Adsorbed layer on the square lattice, with V₁, V₂, V₃ and Y

The infinite square lattice consists of the integer points (x, y), with metric R² = x² + y². Each site has an occupation n = 0 or 1, and H = Σ V nᵢnⱼ + Σ Y nᵢnⱼnₖnₗ, counting each pair once, with couplings labelled by symmetry class. The particles model adatoms on the hollow sites of an fcc(100) face, ignoring any lower symmetry of the substrate. Y acts on every image of the square (0,0), (1,0), (0,1), (1,1) (1 per site).

class | R² | example | pairs per site
1 | 1 | (0,0) to (1,0) | 2
2 | 2 | (0,0) to (1,1) | 2
3 | 4 | (0,0) to (2,0) | 2

Bound the least energy per site E₀ at each coverage θ from 0 to 1/2, for (V₁, V₂, V₃, Y) = (5, 5, 2, −1) and (5, 3, 2, 2).

With spatial averages θ = ⟨n⟩, P = ⟨nᵢnⱼ⟩ and U = ⟨nᵢnⱼnₖnₗ⟩, the energy per site is E = 2V₁P₁ + 2V₂P₂ + 2V₃P₃ + YU. An inequality that holds in every state of a small cluster can be averaged over all the cluster's symmetry images. That makes it a linear constraint on these moments in any configuration, periodic or not. Below, a, b, c, … are the values on a cluster's sites, in order, and brackets give the classes of their pairs. Coexisting domains of two structures attain the chord between their points (θ, E). Kanamori's method proves a chord to be E₀ by writing E minus the chord as a sum of nonnegative terms.

For (5, 5, 2, −1), E = 10P₁ + 10P₂ + 4P₃ − U. A search of periodic cells suggests these structures, with moments (θ, P₁, P₂, P₃, U):
I: the empty lattice; (0, 0, 0, 0, 0); E = 0
II: particles only where 2x − y ≡ 0 mod 5 (5-site √5×√5 cell); (1/5, 0, 0, 0, 0); E = 0
III: particles only where 2x + y ≡ 0 mod 4 (4-site cell); (1/4, 0, 0, 1/8, 0); E = 1/2
IV: particles only where 3x + y ≡ 0, 1 mod 6 (6-site cell); (1/3, 1/12, 0, 1/6, 0); E = 3/2
V: particles only where 2x − y ≡ 0, 1 mod 5 (5-site √5×√5 cell); (2/5, 1/10, 1/10, 1/10, 0); E = 12/5
VI: particles only where y ≡ 0 mod 2 (2-site cell); (1/2, 1/4, 0, 1/2, 0); E = 9/2

On the square a (0,0), b (1,0), c (0,1), d (1,1), add these lines, whose means follow the arrows:
  ab + ac + bd + cd → 4P₁
  −4abcd → −4U
Over 2⁴ states the least sum is 0, so L₁ = P₁ − U ≥ 0.
Chord I–II is exact, as E = L₁ + 9P₁ + 10P₂ + 4P₃ ≥ 0.
On the centred square a (0,−1), b (−1,0), c (0,0), d (1,0), e (0,1) [ac, bc, cd, ce in class 1; ab, ad, be, de in 2; ae, bd in 3], the integer N = a+b+c+d+e has ⟨N⟩ = 5θ and ⟨N²⟩ = 5θ + 8P₁ + 8P₂ + 4P₃, so (N−1)(N−2) ≥ 0 gives L₂ = 1 − 5θ + 4P₁ + 4P₂ + 2P₃ ≥ 0.
Chord II–III is exact, as E − (10θ − 2) = L₁ + 2L₂ + P₁ + 2P₂ ≥ 0.
On the sites of L₁, add:
  −(a + b + c + d) → −4θ
  ab + ac + bd + cd → 4P₁
  ad + bc → 2P₂
  −3abcd → −3U
Over 2⁴ states the least sum is −1, so L₃ = 1 − 4θ + 4P₁ + 2P₂ − 3U ≥ 0.
Chord III–IV is exact, as E − (12θ − 5/2) = 2L₂ + (1/2)L₃ + P₂ + (1/2)U ≥ 0.
On the square a (0,−1), b (−1,0), c (1,0), d (0,1) [ab, ac, bd, cd in 2; ad, bc in 3], N = a+b+c+d has ⟨N⟩ = 4θ and ⟨N²⟩ = 4θ + 8P₂ + 4P₃, so (N−1)(N−2) ≥ 0 gives L₄ = 1 − 4θ + 4P₂ + 2P₃ ≥ 0.
Chord IV–V is exact, as E − ((27/2)θ − 3) = (3/2)L₂ + L₃ + (1/2)L₄ + 2U ≥ 0.
On the sites of L₂, N = a+b+c+d+e has ⟨N⟩ = 5θ and ⟨N²⟩ = 5θ + 8P₁ + 8P₂ + 4P₃, so (N−2)(N−3) ≥ 0 gives L₅ = 3 − 10θ + 4P₁ + 4P₂ + 2P₃ ≥ 0.
Chord V–VI is exact, as E − (21θ − 6) = L₃ + (1/2)L₄ + (3/2)L₅ + 2U ≥ 0.

So at chemical potential μ the ground state has θ = 1/5 for 0 < μ < 10, θ = 1/4 for 10 < μ < 12, θ = 1/3 for 12 < μ < 27/2 and θ = 2/5 for 27/2 < μ < 21. A linear program at fixed θ also bounds E₀, starting from the range that the one-site moment leaves each term alone (Fréchet's inequalities). The table gives its bound at the θ of II, III, IV, V and VI as larger clusters are admitted, and the worst gap there, relative to the 23/16 by which VI beats a random arrangement with the same θ, which has E = 95/16.

θ | 1/5 | 1/4 | 1/3 | 2/5 | 1/2 | gap
each term alone (Fréchet) | −1/5 | −1/4 | −1/3 | −2/5 | −1/2 | 348%
plus L on ≤ 4 sites | 0 | 0 | 5/4 | 9/4 | 15/4 | 52%
plus L on ≤ 5 sites | 0 | 1/2 | 3/2 | 12/5 | 9/2 | 0

For (5, 3, 2, 2), E = 10P₁ + 6P₂ + 4P₃ + 2U. The candidates are:
I: θ = 0, E = 0
II: θ = 1/5, E = 0
VII: particles only where x − y ≡ 0 mod 3 (3-site cell); (1/3, 0, 1/6, 0, 0); E = 1
V: θ = 2/5, E = 2
VIII: particles only where 2x + y ≡ 0, 1 mod 4 (4-site cell); (1/2, 1/8, 1/4, 1/4, 0); E = 15/4

Chord I–II is exact, as E = 10P₁ + 6P₂ + 4P₃ + 2U ≥ 0.
Chord II–VII is exact, as E − ((15/2)θ − 3/2) = (3/2)L₂ + 4P₁ + P₃ + 2U ≥ 0.
On a (0,0), b (1,0), c (2,0), d (0,1), e (1,1), f (2,1), g (0,2), k (1,2), l (2,2), add:
  −2(a + c + g + l) − 3(b + d + f + k) − 5e → −25θ
  2(be + de + ef + ek) + ab + ad + bc + cf + dg + fl + gk + kl → 16P₁
  ae + bd + bf + ce + dk + eg + el + fk → 8P₂
  ac + ag + bk + cl + df + gl → 6P₃
  −(abde + bcef + degk + efkl) → −4U
Over 2⁹ states the least sum is −7, so L₆ = 7 − 25θ + 16P₁ + 8P₂ + 6P₃ − 4U ≥ 0.
Chord VII–V is exact, as E − (15θ − 4) = (1/2)L₂ + (1/2)L₆ + 4U ≥ 0.
Chord V–VIII is exact, as E − ((35/2)θ − 5) = (1/2)L₅ + (1/2)L₆ + 4U ≥ 0.
So θ = 1/5 for 0 < μ < 15/2, θ = 1/3 for 15/2 < μ < 15 and θ = 2/5 for 15 < μ < 35/2. At θ = 1/2 the linear program's bound, with Fréchet's inequalities always kept, drops from 15/4 to 29/8 without L₅ and 3 without L₆. No other single L matters there.

The searches whose results were kept took 0.2 s, with candidate clusters and inequalities already listed.